Entropy of a four-state model with exclusions on the square lattice

Each site of the infinite square lattice is in one of the states a, b, c, d. Nearest neighbours may not form the pairs bb, cc or dd, in either order. All allowed configurations have weight 1. Bound κ = lim Z^(1/N), where Z sums these weights on a rectangle of N sites with free boundaries. The entropy per site is ln κ.

Bounds are rounded outwards (lower ones down, upper ones up). Gaps and percentages come from the printed numbers.

Let λₙ and μₙ be the growth factors of Z per row on an open strip and on a cylinder, with rows of n sites. Building Z column by column instead uses a matrix S that is symmetric, because the weights are mirror symmetric. Rayleigh's principle for S, with half of a strip as trial vector, gives κ^(n−m) ≥ λₙ/λₘ for odd m < n, and tr Sⁿ gives κⁿ ≤ μₙ for even n (Calkin–Wilf).

Each growth factor is the top eigenvalue of a transfer matrix T. Rows equivalent under spatial symmetry, exchanging c with d or exchanging b with c form one class. Entry (i, j) sums the weights of all rows of class j that can follow one of class i. Rows that are forbidden, or that nothing can follow, are left out.

Strip of 1, on a, b: T = [1 3; 1 2], so λ₁ = (3 + √13)/2 ≈ 3.3028.
Strip of 2, on aa, ab, bc: T = [1 6 6; 1 5 4; 1 4 3] has the characteristic factor x³ − 9x² − 5x + 1, so λ₂ ≈ 9.5145. Closing it changes nothing, so μ₂ = λ₂.
Strip of 3, on aaa, aab, aba, abc, bab, bac, bcb, bcd: T = [1 6 3 12 3 6 6 6; 1 5 3 10 2 4 4 4; 1 6 2 8 3 6 4 4; 1 5 2 7 2 4 3 3; 1 4 3 8 2 2 4 2; 1 4 3 8 1 3 2 3; 1 4 2 6 2 2 3 2; 1 4 2 6 1 3 2 2] maps (51, 40, 41, 33, 32, 31, 27, 26) to (1410, 1104, 1131, 911, 884, 855, 750, 722), so 855/31 ≤ λ₃ ≤ 750/27. Numerically, λ₃ ≈ 27.633.
Cylinder of 3, on aaa, aab, abc, bcd: T = [1 9 18 6; 1 8 14 4; 1 7 11 3; 1 6 9 2] has the characteristic factor x⁴ − 22x³ − 35x² − 2x + 1, so μ₃ ≈ 23.493.
Strip of 4, on aaaa, aaab, aaba, aabc, abab, abac, abca, abcb, abcd, baab, baac, babc, bacb, bacd, bcbc, bcbd, bcdb: T = [1 6 6 12 6 12 6 12 12 3 6 12 12 12 6 12 6; 1 5 6 10 5 10 6 10 10 2 4 8 8 8 4 8 4; 1 6 5 10 5 10 4 8 8 3 6 10 10 10 4 8 4; 1 5 5 9 4 8 4 7 7 2 4 7 7 7 3 6 3; 1 5 5 8 5 8 4 8 6 2 4 8 6 6 4 6 2; 1 5 5 8 4 9 4 6 7 2 4 6 7 7 2 5 3; 1 6 4 8 4 8 3 6 6 3 6 8 8 8 3 6 3; 1 5 4 7 4 6 3 6 5 2 4 7 5 5 3 5 2; 1 5 4 7 3 7 3 5 5 2 4 5 6 6 2 4 2; 1 4 6 8 4 8 6 8 8 2 2 4 8 4 2 4 4; 1 4 6 8 4 8 6 8 8 1 3 6 4 6 3 6 2; 1 4 5 7 4 6 4 7 5 1 3 6 3 5 3 5 1; 1 4 5 7 3 7 4 5 6 2 2 3 7 4 1 3 3; 1 4 5 7 3 7 4 5 6 1 3 5 4 5 2 4 2; 1 4 4 6 4 4 3 6 4 1 3 6 2 4 3 4 1; 1 4 4 6 3 5 3 5 4 1 3 5 3 4 2 4 1; 1 4 4 6 2 6 3 4 4 2 2 2 6 4 1 2 2] maps (56, 44, 45, 36, 36, 35, 37, 30, 29, 34, 34, 29, 28, 28, 25, 24, 23) to (4490, 3516, 3595, 2897, 2873, 2788, 2951, 2426, 2344, 2734, 2763, 2318, 2231, 2259, 1991, 1934, 1850), so 1991/25 ≤ λ₄ ≤ 2763/34. Numerically, λ₄ ≈ 80.218.
Cylinder of 4, on aaaa, aaab, aabc, abab, abac, abcb, abcd, bcbc, bcbd: T = [1 12 24 6 12 24 24 6 12; 1 11 20 5 10 18 18 4 8; 1 10 17 4 8 14 14 3 6; 1 10 16 5 8 16 12 4 6; 1 10 16 4 9 12 14 2 5; 1 9 14 4 6 13 10 3 5; 1 9 14 3 7 10 11 2 4; 1 8 12 4 4 12 8 3 4; 1 8 12 3 5 10 8 2 4] maps (40, 32, 26, 26, 25, 22, 21, 19, 18) to (2866, 2286, 1873, 1894, 1791, 1589, 1506, 1373, 1309), so 2286/32 ≤ μ₄ ≤ 1894/26. Numerically, μ₄ ≈ 71.958.

Each eigenvalue lies between a Rayleigh quotient and the largest ratio (Tv)ᵢ/vᵢ of a positive vector (Collatz–Wielandt), and what follows uses those enclosures unrounded, or the exact values. The table takes the best m, and gives the least gap so far in ln κ over the entropy, Δ ≈ 1.07 per site. The time at n = 5 includes finding μ₅.
n | m | κ ≥ | κ ≤ | gap/Δ | time
2 | 1 | 2.8807 | 3.0846 | 6.4% | <0.01 s
3 | 1 | 2.8925 | – | 6.0% | <0.01 s
4 | 3 | 2.9029 | 2.9126 | 0.31% | <0.01 s
5 | 3 | 2.9030 | – | 0.31% | 0.01 s
6 | 5 | 2.90304 | 2.90390 | 0.028% | 0.07 s
7 | 5 | 2.90304 | – | 0.028% | 0.07 s
8 | 7 | 2.903049 | 2.903142 | 0.0030% | 2 s
9 | 7 | 2.903049 | – | 0.0030% | 1 s

Parity matters here: λ₃/λ₂ = 2.9043 exceeds κ and μ₃^(1/3) = 2.864 is below κ.

Altogether 2.903049 ≤ κ ≤ 2.903142, so 1.065761 ≤ ln κ ≤ 1.065794. Averaging each interaction independently, like Pauling, gives κ ≈ 4 × (13/16)² = 2.6406, whose logarithm lies 8.9% of Δ below the lower bound.